Moment hierarchy for the spin-1/2 XY model on the doubly decorated diamond lattice, J = (1, 1)

Spins 1/2 with Pauli matrices X, Y, Z sit on the infinite diamond lattice with two extra sites in a row on every bond. Its 3D cell has ten sites (A1, A2, B1 to B8), and B3(0,−1,0) is B3 shifted by (0,−1,0) cells. Each cell's twelve bonds form two symmetry classes:
class 1, J₁ = 1: A1–B1, A1–B2, A1–B5, A1–B7, A2–B3(0,−1,0), A2–B4, A2–B6, A2–B8 (making four-arm stars)
class 2, J₂ = 1: B1–B3, B2–B4, B5–B6(1,0,0), B7–B8(0,0,−1) (making dimers)
H = Σ J (XᵢXⱼ + YᵢYⱼ) counts each bond once. Bound the ground-state energy per site, e.

Bounds and proved ranges are rounded outwards (lower ends down, upper ends up). Gaps and percentages come from the printed numbers.

Let t₁, t₂ be the means of ⟨XX + YY⟩ over each class. Then e = 0.8 t₁ + 0.4 t₂. Averaged over spin rotations about z, a bond has ⟨XX⟩ = ⟨YY⟩ = t/2. Squares give a first bound. Products are symmetrized, so that anticommuting strings cancel, and a string outside H is bounded by ±1.
Call A1 site 0 and B1, B2, B5, B7 sites 1 to 4, with T₁ = X₀X₁+X₀X₂+X₀X₃+X₀X₄+Y₀Y₁+Y₀Y₂+Y₀Y₃+Y₀Y₄. For V = 6.3 + T₁,
  0 ≤ V² = 39.69 + 12.6 T₁ + T₁².
On average T₁ = 4t₁ and T₁² ≤ 40, so 50.4 t₁ ≥ −79.69.
Call B1 site 0 and A1, B3 sites 1 to 2, with T₁ = X₀X₁+Y₀Y₁ and T₂ = X₀X₂+Y₀Y₂. For V = 2.8 + 0.6 T₁ + T₂,
  0 ≤ V² = 7.84 + 3.36 T₁ + 5.6 T₂ + 0.36 T₁² + 1.2 T₁T₂ + T₂².
On average T₁ = t₁, T₂ = t₂, T₁² ≤ 4, T₁T₂ ≤ 2 and T₂² ≤ 4, so 3.36 t₁ + 5.6 t₂ ≥ −15.68.
Multiplying by 1/90 and 1/14 and adding gives e ≥ −2.0055.

Any state bounds e from above. These repeat a unit along the given cell vectors, perhaps with commuting or disjoint gates on top, so that interval arithmetic can evaluate them on the infinite lattice.
optimized unit | repeated by | e ≤
ten unentangled spins | (1,0,0) (0,1,0) (0,0,1) | −1.2 + 10⁻⁶
ten spins with 12 commuting gates exp(−iθSᶻSᶻ), one a bond, in local axes | (1,0,0) (0,1,0) (0,0,1) | −1.3800
one 11-site and one 9-site cluster | (1,0,0) (0,1,2) (0,1,0) | −1.3673
one 10-site cluster joined by two 4-site gates | (1,0,0) (0,1,0) (0,0,1) | −1.4069

The matrix ⟨P†Q⟩ over any list of operators is positive semidefinite in every state. A ground state averaged over symmetries keeps its energy, so entries can be equated under translations and 48 point operations, and many vanish or coincide by spin symmetries and time reversal. Optimizing over the remaining entries, or moments, is a semidefinite program, whose dual certificate is verified in interval arithmetic. Lists are centred on A1 and B1, with 1 included, and reach is the sum of an operator's sites' distances from the centre, in bonds. For example, with A1, B1, B2, B5 as sites 0 to 3, the matrix's real part includes
P \ Q | X₀ | X₁ | X₂ | iZ₀Y₂ | iZ₀Y₃
X₀ | 1 | (1/2)t₁ | (1/2)t₁ | (1/2)t₁ | (1/2)t₁
X₁ | (1/2)t₁ | 1 | ⟨X₁X₂⟩ | 0 | 0
X₂ | (1/2)t₁ | ⟨X₁X₂⟩ | 1 | −⟨Z₀Z₂⟩ | 0
iZ₀Y₂ | (1/2)t₁ | 0 | −⟨Z₀Z₂⟩ | 1 | ⟨X₁X₂⟩
iZ₀Y₃ | (1/2)t₁ | 0 | 0 | ⟨X₁X₂⟩ | 1

rung | operators added (how many at each centre) | moments | e ≥ | relative gap to −1.4069 | uncertified t₁, t₂ | seconds
1 | X, Y, Z to reach 1 (15+9); H's own bond strings to reach 1 (8+4) | 8 | −1.6971 | 21% | −1.41, −1.41 | <0.1
2 | X, Y, Z to reach 7 (255+201); H's own bond strings to reach 9 (72+60) | 254 | −1.6971 | 21% | −1.41, −1.41 | 0.3
3 | other Pauli strings on bonds to reach 7 (168+126) | 426 | −1.4792 | 5.1% | −1.11, −1.49 | 0.9
4 | products of spins two steps apart to reach 4 (126+126) | 815 | −1.4554 | 3.4% | −1.07, −1.49 | 2
5 | three-spin products to reach 3 (270+135) | 1328 | −1.4437 | 2.6% | −1.06, −1.48 | 4
6 | X, Y, Z to reach 8 (363+309); H's own bond strings to reach 11 (96+96); other Pauli strings on bonds to reach 11 (336+336); products of spins two steps apart to reach 8 (450+315); three-spin products to reach 8 (378+459) | 4374 | −1.4341 | 1.9% | −1.06, −1.47 | 57
Three-spin products live on connected triples.

Starting from rung 5's −1.4437, each group of operators is either dropped or extended by one shell, and the extensions' gains were used to choose rung 6:
operators | e ≥ if dropped | next reach (how many) | moments | e ≥ if extended
X, Y, Z | −1.4567 | 8 (363+309) | 1599 | −1.4426
H's own bond strings | −1.4438 | 11 (96+96) | 1439 | −1.4436
other Pauli strings on bonds | −1.4550 | 9 (252+210) | 1532 | −1.4413
products of spins two steps apart | −1.4482 | 6 (234+207) | 1619 | −1.4416
three-spin products | −1.4554 | 5 (270+216) | 1442 | −1.4423
Dropping X, Y, Z costs most, 0.013 or 35% of that rung's gap. Of the extensions that were run, that of other Pauli strings on bonds gains most, 0.0024 or 6.5% of that rung's gap.

Rung 6 raises the −2.0055 worked out above to −1.4341, with a separate certificate that isn't printed. So −1.4341 ≤ e ≤ −1.4069, which is 0.2069 to 0.2341 below the unentangled state's −1.2. Quantum Monte Carlo on 640 sites at temperature 1/10 gives an uncertified −1.4176 ± 0.0003, 61% of the way from the lower bound to the upper. Minimizing and maximizing a mean under rung 5 and e ≤ −1.4069 bounds it too.
symmetry-averaged mean | rung 6, uncertified | best trial state | proved range
t₁ | −1.058 | −1.055 | −1.161 to −0.915
t₂ | −1.469 | −1.408 | −1.687 to −1.196
XX on A1–B3 (2 steps) | 0.426 | not run | 0.321 to 0.512
XX on A1–A2 (3 steps) | −0.377 | not run | −0.553 to −0.140
XX on A1–B6 (4 steps) | 0.347 | not run | 0.111 to 0.480

At other values of J₂, rung 5 and a state with commuting gates, its repeating unit and angles chosen afresh for each row, give these bounds, beside the rung's uncertified means:
J₂ | e ≥ | e ≤ | relative gap | t₁ | t₂ | XX on A1–B3
0.25 | −1.0597 | −1.0260 | 3.3% | −1.21 | −0.92 | 0.36
0.5 | −1.1679 | −1.1280 | 3.5% | −1.15 | −1.22 | 0.42
0.75 | −1.2998 | −1.2485 | 4.1% | −1.10 | −1.39 | 0.43
1.25 | −1.5953 | −1.5214 | 4.9% | −1.03 | −1.55 | 0.42
1.5 | −1.7528 | −1.6712 | 4.9% | −0.99 | −1.60 | 0.42
2 | −2.0816 | −1.9919 | 4.5% | −0.92 | −1.68 | 0.40